Bottom of the lowest band, from local energies, in a hexagonal lattice with space group P6₃/m

A particle in the infinite continuum has H = −∇² + V, where

V = −0.2 C₁ + 0.1 C₂
C₁ = [sin x − sin y − sin(x − y)] sin z
C₂ = [sin(2x − y) − sin(x − 2y) − sin(x + y)] sin z

The coordinates are the phases bᵢ·r of the cell's reciprocal basis, so ∇² = ∂x² + ∂x∂y + ∂y² + 0.25∂z², with energies in units of ħ²b₁²/2m. Reciprocal vectors G = (h, j, l) have integer entries, and |G|² = h² + hj + j² + 0.25l². Bound the least energy E₀, which is measured from V's mean.

Bounds are rounded outwards (lower ones down, upper ones up). Percentages come from the printed numbers.

Term by term V ≥ −(0.2×3 + 0.1×3) = −0.9, and subdividing the cell proves V ≥ v = −0.52. To improve on E₀ ≥ −0.52, write H = (∇ + ∇S)†·(∇ + ∇S) + ε, with S real and periodic. Here ε = V + ∇²S − |∇S|² is the local energy of exp(−S). The first term is nonnegative and annihilates exp(−S), so min ε ≤ E₀ ≤ max ε (Barta).

Build S from C₁ and C₂. Each symmetrized wave C below has −∇²C = tC, so its coefficient in ∇Cᵢ·∇Cⱼ is that in CᵢCⱼ times (tᵢ + tⱼ − t)/2.

wave | t | size at most
C₁ | 1.25 | 3
C₂ | 3.25 | 3
C₃ = cos x + cos y + cos(x − y) | 1 | 3
C₄ = cos 2z | 1 | 1
C₅ = [cos x + cos y + cos(x − y)] cos 2z | 2 | 3
C₆ = cos(2x − y) + cos(x − 2y) + cos(x + y) | 3 | 3
C₇ = cos 2x + cos 2y + cos(2x − 2y) | 4 | 3
C₈ = [cos(2x − y) + cos(x − 2y) + cos(x + y)] cos 2z | 4 | 3
C₉ = [cos 2x + cos 2y + cos(2x − 2y)] cos 2z | 5 | 3
C₁₀ = cos(3x − y) + cos(2x − 3y) + cos(x + 2y) | 7 | 3
C₁₁ = cos(3x − 2y) + cos(2x + y) + cos(x − 3y) | 7 | 3
C₁₂ = [cos(3x − y) + cos(2x − 3y) + cos(x + 2y)] cos 2z | 8 | 3
C₁₃ = [cos(3x − 2y) + cos(2x + y) + cos(x − 3y)] cos 2z | 8 | 3
C₁₄ = cos 3x + cos 3y + cos(3x − 3y) | 9 | 3
C₁₅ = [cos 3x + cos 3y + cos(3x − 3y)] cos 2z | 10 | 3
C₁₆ = cos(4x − 2y) + cos(2x − 4y) + cos(2x + 2y) | 12 | 3
C₁₇ = [cos(4x − 2y) + cos(2x − 4y) + cos(2x + 2y)] cos 2z | 13 | 3

C₁² = 3/4 − (1/2) C₃ − (3/4) C₄ + (1/2) C₅ + (1/2) C₆ − (1/4) C₇ − (1/2) C₈ + (1/4) C₉, so |∇C₁|² = 15/16 − (3/8) C₃ − (9/16) C₄ + (1/8) C₅ − (1/8) C₆ + (3/16) C₇ + (3/8) C₈ − (5/16) C₉
C₁C₂ = −(1/4) C₁₀ + (1/4) C₁₁ + (1/4) C₁₂ − (1/4) C₁₃, so ∇C₁·∇C₂ = (5/16) C₁₀ − (5/16) C₁₁ − (7/16) C₁₂ + (7/16) C₁₃
C₂² = 3/4 − (3/4) C₄ − (1/2) C₆ + (1/2) C₈ + (1/2) C₁₄ − (1/2) C₁₅ − (1/4) C₁₆ + (1/4) C₁₇, so |∇C₂|² = 39/16 − (33/16) C₄ − (7/8) C₆ + (5/8) C₈ − (5/8) C₁₄ + (7/8) C₁₅ + (11/16) C₁₆ − (13/16) C₁₇

For S = s₁C₁ + s₂C₂, ε has mean −0.9375 s₁² − 2.4375 s₂², and its terms include C₁ times −0.2 − 1.25 s₁ and C₂ times 0.1 − 3.25 s₂.

The coefficients −0.16 and 2/65 would make ∇²S cancel V. Tuned for a term-by-term estimate, S = −0.16 C₁ + 0.031 C₂ gives
ε = −0.0263424375 − 0.00075 C₂ + 0.0096 C₃ + 0.0163820625 C₄ − 0.0032 C₅ + 0.004040875 C₆ − 0.0048 C₇ − 0.010200625 C₈ + 0.008 C₉ + 0.0031 C₁₀ − 0.0031 C₁₁ − 0.00434 C₁₂ + 0.00434 C₁₃ + 0.000600625 C₁₄ − 0.000840875 C₁₅ − 0.0006606875 C₁₆ + 0.0007808125 C₁₇.
The waves add up to at most 0.19145 in size, so E₀ ≥ −0.2178.

Tuned for the true minimum, S = −0.14 C₁ + 0.028 C₂ gives
ε = −0.020286 − 0.025 C₁ + 0.009 C₂ + 0.00735 C₃ + 0.012642 C₄ − 0.00245 C₅ + 0.003136 C₆ − 0.003675 C₇ − 0.00784 C₈ + 0.006125 C₉ + 0.00245 C₁₀ − 0.00245 C₁₁ − 0.00343 C₁₂ + 0.00343 C₁₃ + 0.00049 C₁₄ − 0.000686 C₁₅ − 0.000539 C₁₆ + 0.000637 C₁₇.
At (0, π, π/2), ε ≈ −0.0878, and subdivision proves −0.0986 ≤ ε ≤ 0.065 everywhere.

Since min ε is concave in S, it can be maximized numerically, and then proved by subdivision. The listed waves join S in order of their terms' sizes in the last ε above. The shortfall is measured from the upper end of −0.026791 ≤ E₀ ≤ −0.026790, which Ritz's method and a Schur complement give in 539 fully symmetric functions (the ground state is positive, so it has that symmetry).

waves in S | rounded coefficients of C₁, C₂ | E₀ ≥ | relative shortfall | time
C₁ and C₂ | −0.14, 0.027 | −0.0984 | 267% | 85 ms
+ C₃, C₈ | −0.14, 0.027 | −0.0750 | 180% | 0.4 s
+ C₄, C₇, C₉ | −0.15, 0.029 | −0.0456 | 70% | 0.9 s
+ C₅, C₆, C₁₀, C₁₂, C₁₃ | −0.16, 0.029 | −0.0380 | 42% | 4.7 s
+ C₁₁, C₁₄, C₁₅, C₁₆, C₁₇ | −0.16, 0.031 | −0.0316 | 18% | 0.7 s
+ 17 more from the previous row's ε | −0.16, 0.031 | −0.02733 | 2.0% | 1.6 s

The dual of the first row minimizes the energy over densities subject only to the uncertainty relation ⟨−∇²⟩ ≥ (25/64) ⟨C₁⟩²/⟨15/16 − (3/8) C₃ − (9/16) C₄ + (1/8) C₅ − (1/8) C₆ + (3/16) C₇ + (3/8) C₈ − (5/16) C₉⟩ and those for other mixtures of C₁ and C₂. These means are uncertified:

mean of | relaxed density | ground state
C₁ | 0.80 | 0.25
C₂ | −0.15 | −0.05
−∇² | 0.077 | 0.028

Second-order perturbation theory gives −0.2²×(3/4)/1.25 − 0.1²×(3/4)/3.25 ≈ −0.02631, which is provably too high, by about 1.8% of |E₀|.